Overlapping pair projectors on a triangle with three tails

Each site has d states, and Pᵢⱼ projects two sites on the pair state (i,j) = Σₖ|kk⟩/√d. Enclose the lowest eigenvalue E₀ of
  (a) H = −P₁₂ − P₁₃ − P₁₄ − P₂₃ − P₂₅ − P₃₆, with d = 4
  (b) H = −4P₁₂ − 4P₁₃ − P₁₄ − 4P₂₃ − P₂₅ − P₃₆, with d = 4
  (c) H = −P₁₂ − P₁₃ − P₁₄ − P₂₃ − P₂₅ − P₃₆, with d = 3

Bounds, including intermediate ones, are rounded outwards (lower ones down, upper ones up). Percentages come from the rounded numbers as printed.

(a) Giving each term its own lowest eigenvalue, E₀ ≥ −6. Two projectors that share a site obey PP′P = P/d², so their ranges overlap by 1/d. Divide each bond's coupling into weights w for its two ends. Around one site, Σ wP is then at most the top eigenvalue of the Gram matrix with diagonal w and other entries √(ww′)/d. That matrix is diagonal plus rank one, so a number λ, no less than any w, is at least that eigenvalue if Σ w/(dλ − (d − 1)w) ≤ 1. Split −H into the left sides of
  (1/2)P₁₂ + (1/2)P₁₃ + P₁₄ ≤ 1.13, as 0.5/3.02 + 0.5/3.02 + 1/1.52 ≤ 0.9891
  (1/2)P₁₂ + (1/2)P₂₃ + P₂₅ ≤ 1.13, as 0.5/3.02 + 0.5/3.02 + 1/1.52 ≤ 0.9891
  (1/2)P₁₃ + (1/2)P₂₃ + P₃₆ ≤ 1.13, as 0.5/3.02 + 0.5/3.02 + 1/1.52 ≤ 0.9891
So E₀ ≥ −3.39.

For an upper bound, take 4a + b + c with a = (1,4)(2,5)(3,6), b = (1,2)(3,6)(4,5), c = (1,3)(2,5)(4,6). Two such products, drawn together, form loops, and overlap by d^(loops − pairs). Pᵢⱼ multiplies that by 1 if i and j are an odd number of steps apart on a loop, by 1/d if an even number, and by 1/d² if on different loops. So
  ⟨a|H|a⟩ = −(3 + 3/16) = −51/16
  ⟨a|b⟩ = 1/4, ⟨a|H|b⟩ = −(1/4)(4 + 2/16) = −33/32
  ⟨a|c⟩ = 1/4, ⟨a|H|c⟩ = −(1/4)(4 + 2/16) = −33/32
  ⟨b|H|b⟩ = −(2 + 4/16) = −9/4
  ⟨b|c⟩ = 1/16, ⟨b|H|c⟩ = −(1/16)(5 + 1/4) = −21/64
  ⟨c|H|c⟩ = −(2 + 4/16) = −9/4
and ⟨H⟩ = [16·(−51/16) + 8·(−33/32) + 8·(−33/32) − 9/4 + 2·(−21/64) − 9/4]/[16 + 8·(1/4) + 8·(1/4) + 1 + 2·(1/16) + 1] = −775/236 ≤ −3.2838.

Hence −3.39 ≤ E₀ ≤ −3.2838, a gap of 3.7% of the trial energy's depth below the spectrum's mean (at −3/8). Numerically (uncertified) E₀ ≈ −3.3361, so the lower bound has 51% of the slack.

(b) Term by term, E₀ ≥ −15. Split −H into the left sides of
  2P₁₂ + 2P₁₃ + P₁₄ ≤ 2.66, as 2/4.64 + 2/4.64 + 1/7.64 ≤ 0.9930
  2P₁₂ + 2P₂₃ + P₂₅ ≤ 2.66, as 2/4.64 + 2/4.64 + 1/7.64 ≤ 0.9930
  2P₁₃ + 2P₂₃ + P₃₆ ≤ 2.66, as 2/4.64 + 2/4.64 + 1/7.64 ≤ 0.9930
So E₀ ≥ −7.98.

For an upper bound, take 2a + b + c with a = (1,2)(3,6)(4,5), b = (1,3)(2,6)(4,5), c = (1,6)(2,3)(4,5). So
  ⟨a|H|a⟩ = −(5 + 10/16) = −45/8
  ⟨a|b⟩ = 1/4, ⟨a|H|b⟩ = −(1/4)(9 + 4/4 + 2/16) = −81/32
  ⟨a|c⟩ = 1/4, ⟨a|H|c⟩ = −(1/4)(9 + 4/4 + 2/16) = −81/32
  ⟨b|H|b⟩ = −(4 + 11/16) = −75/16
  ⟨b|c⟩ = 1/4, ⟨b|H|c⟩ = −(1/4)(8 + 5/4 + 2/16) = −75/32
  ⟨c|H|c⟩ = −(4 + 11/16) = −75/16
and ⟨H⟩ = [4·(−45/8) + 4·(−81/32) + 4·(−81/32) − 75/16 + 2·(−75/32) − 75/16]/[4 + 4·(1/4) + 4·(1/4) + 1 + 2·(1/4) + 1] = −909/136 ≤ −6.6838.

Hence −7.98 ≤ E₀ ≤ −6.6838, a gap of 23% of the trial energy's depth below the spectrum's mean (at −15/16). Numerically E₀ ≈ −7.0000, so the lower bound has 76% of the slack.

(c) Term by term, E₀ ≥ −6. Split −H into the left sides of
  (1/2)P₁₂ + (1/2)P₁₃ + P₁₄ ≤ 1.21, as 0.5/2.63 + 0.5/2.63 + 1/1.63 ≤ 0.9938
  (1/2)P₁₂ + (1/2)P₂₃ + P₂₅ ≤ 1.21, as 0.5/2.63 + 0.5/2.63 + 1/1.63 ≤ 0.9938
  (1/2)P₁₃ + (1/2)P₂₃ + P₃₆ ≤ 1.21, as 0.5/2.63 + 0.5/2.63 + 1/1.63 ≤ 0.9938
So E₀ ≥ −3.63.

For an upper bound, take 3a + b + c with a = (1,4)(2,5)(3,6), b = (1,2)(3,6)(4,5), c = (1,3)(2,5)(4,6). So
  ⟨a|H|a⟩ = −(3 + 3/9) = −10/3
  ⟨a|b⟩ = 1/3, ⟨a|H|b⟩ = −(1/3)(4 + 2/9) = −38/27
  ⟨a|c⟩ = 1/3, ⟨a|H|c⟩ = −(1/3)(4 + 2/9) = −38/27
  ⟨b|H|b⟩ = −(2 + 4/9) = −22/9
  ⟨b|c⟩ = 1/9, ⟨b|H|c⟩ = −(1/9)(5 + 1/3) = −16/27
  ⟨c|H|c⟩ = −(2 + 4/9) = −22/9
and ⟨H⟩ = [9·(−10/3) + 6·(−38/27) + 6·(−38/27) − 22/9 + 2·(−16/27) − 22/9]/[9 + 6·(1/3) + 6·(1/3) + 1 + 2·(1/9) + 1] = −1430/411 ≤ −3.4793.

Hence −3.63 ≤ E₀ ≤ −3.4793, a gap of 5.4% of the trial energy's depth below the spectrum's mean (at −2/3). Numerically E₀ ≈ −3.5611, so the upper bound has 54% of the slack.